Certifying the spin gap of a C₁₁H₁₁ radical with one square in the Hubbard model

The molecule is C₁₁H₁₁, with the SMILES [CH2]C(=CC=C)C(=C)C1=CC=C1. Its 11 carbons, numbered in that order, have one π orbital each, and the 11 bonds are 1–2–3–4–5, 6–7, 8–9–10–11, 2–6, 6–8 and 8–11. The Hamiltonian is H = −t Σ hᵢⱼ + U Σ nᵢ↑nᵢ↓, where hᵢⱼ = Σσ (c†ᵢσ cⱼσ + h.c.) hops along a bond. Here t = 1 and U = 3, so energies are in units of t.

For 11 π electrons in this finite lattice model, E(S) is the lowest energy with total spin S. Which spin lies lowest, and by how much?

Bounds are rounded outwards (lower ones down, upper ones up). Gaps and percentages come from the rounded numbers.

The Hückel levels are ±2.303, ±1.848, ±1.303, ±0.765 and 0 (three times), so 11 free electrons leave an open shell, with three in the three orbitals at 0. That level is spanned by |1⟩ − |3⟩ + |5⟩, |7⟩ − |8⟩ + |10⟩ and |9⟩ − |11⟩. Atoms 1, 3, 5, 6, 9 and 11 form one sublattice, against five in the other, so Lieb's theorem gives S = 1/2, but not the size of the gap. The table has the first four of the six possible spins.

S | multiplets | free electrons | E(S) ≤ (Lanczos vector)
1/2 | 104,544 | −12.44 | −7.024
3/2 | 81,675 | −12.44 | −6.827
5/2 | 24,200 | −10.91 | −6.022
7/2 | 2,904 | −8.30 | −4.607

The trial states suggest Δ = E(3/2) − E(1/2) ≈ 0.197, but a positive lower bound on Δ needs a lower bound on E(3/2) above −7.024. We minimize ⟨H⟩ over moments for which ⟨A†B⟩ is a positive semidefinite matrix, and verify the dual solution in interval arithmetic. The sector enters as ⟨A†Z⟩ = 0 for Z = Σnᵢ − 11 and the total Sᶻ − S and S⁺, which annihilate a multiplet's top state. Moments are averaged over particle–hole conjugation and the symmetry (9↔11). Rung 0 draws A and B from 1, cᵢσ, nᵢ, nᵢ↑nᵢ↓, cᵢ↑cᵢ↓ and the spins Sᵢ, and each later rung adds a family, all together with adjoints, spin-rotated images and i ↔ j.

rung | added | moments | seconds | E(1/2) ≥ | E(3/2) ≥ | Δ ≥ | Δ ≤
0 | – | 387 and 387 | 0.4 | −12.438 | −12.438 | −5.414 | 5.611
1 | nᵢ↓cᵢ↑ on the 11 atoms | 524 and 524 | 0.9 | −7.908 | −7.481 | −0.457 | 1.081
2 | Sᶻᵢcⱼ↑ + S⁻ᵢcⱼ↓ on the 11 bonds | 986 and 986 | 3.0 | −7.355 | −7.096 | −0.072 | 0.528
3 | Sᶻᵢcₖ↑ + S⁻ᵢcₖ↓ on the 12 pairs i, k two bonds apart | 1862 and 1862 | 12 | −7.173 | −7.001 | 0.023 | 0.346
4 | c†ⱼ↓cᵢ↑cᵢ↓ on the 11 bonds | 2802 and 2802 | 34 | −7.166 | −6.991 | 0.033 | 0.339
5 | c†ᵢσ cⱼσ′ and cᵢσ cⱼσ′ on the 11 bonds | 3294 and 3294 | 55 | −7.153 | −6.965 | 0.059 | 0.326
6 | nᵢcⱼ↑ on the 11 bonds | 4401 and 4401 | 110 | −7.129 | −6.937 | 0.087 | 0.302

Rung 3 is the first to prove Δ > 0, and the last bracket is 109% as wide as the expected gap. For the other spins, rung 1 without the condition on S⁺ gives E(S) ≥ −6.556 for all S ≥ 5/2. So the ground state is a doublet, and these bounds put every other spin at least 0.087 higher. The differences of each rung's two lower bounds, 0.427, 0.259, 0.172, 0.175, 0.188 and 0.192 from rung 1 on, are only estimates. At rung 3, a rotation-invariant mixture with only ⟨S²⟩ ≥ 15/4 has 916 moments and gives E(3/2) ≥ −7.177, a loss of 0.176. Keeping Sᶻ = 3/2 but dropping the condition on S⁺ gives −7.002, a loss of 0.001.

Some uncertified moments at rung 6, beside the symmetry-averaged trial states', are:

moment | S = 1/2, optimum | S = 1/2, trial | S = 3/2, optimum | S = 3/2, trial
⟨Sᶻ₁⟩ | 0.169 | 0.226 | 0.233 | 0.208
⟨Sᶻ₂⟩ | −0.054 | −0.079 | −0.050 | −0.062
⟨Sᶻ₃⟩ | 0.157 | 0.225 | 0.206 | 0.222
⟨Sᶻ₄⟩ | −0.058 | −0.089 | −0.070 | −0.086
⟨Sᶻ₅⟩ | 0.163 | 0.221 | 0.220 | 0.224
⟨Sᶻ₆⟩ | 0.028 | 0.033 | −0.017 | −0.037
⟨Sᶻ₇⟩ | −0.052 | −0.058 | 0.226 | 0.213
⟨Sᶻ₈⟩ | −0.046 | −0.037 | 0.137 | 0.165
⟨h₁₂⟩ | 1.181 | 1.226 | 1.160 | 1.235
⟨h₂₃⟩ | 0.971 | 0.939 | 0.948 | 0.932
⟨h₂₆⟩ | 0.723 | 0.669 | 0.742 | 0.656
⟨h₃₄⟩ | 1.028 | 0.996 | 1.021 | 1.003
⟨h₄₅⟩ | 1.275 | 1.306 | 1.268 | 1.299
⟨h₆₇⟩ | 1.244 | 1.304 | 1.120 | 1.192
⟨h₆₈⟩ | 0.877 | 0.828 | 0.958 | 0.948
⟨h₈₉⟩ | 0.816 | 0.805 | 0.771 | 0.759
electrons per orbital at −1.303 | 1.839 | 1.830 | 1.834 | 1.828
electrons per orbital at −0.765 | 1.736 | 1.736 | 1.681 | 1.736
electrons per orbital at 0.000 | 1.000 | 1.000 | 1.000 | 1.000
electrons per orbital at 0.765 | 0.264 | 0.264 | 0.319 | 0.264
electrons per orbital at 1.303 | 0.161 | 0.170 | 0.166 | 0.172

For other values of U the first rungs give these lower bounds on Δ.

U | E(1/2) ≤ | E(3/2) ≤ | difference | rung 1 | rung 2 | rung 3
1 | −10.210 | −10.171 | 0.039 | −0.095 | −0.022 | 0.005
2 | −8.423 | −8.304 | 0.119 | −0.293 | −0.050 | 0.015
4 | −5.942 | −5.694 | 0.248 | −0.558 | −0.092 | 0.029
8 | −3.516 | −3.266 | 0.250 | −0.575 | −0.118 | 0.049
16 | −1.865 | −1.716 | 0.149 | −0.373 | −0.085 | 0.050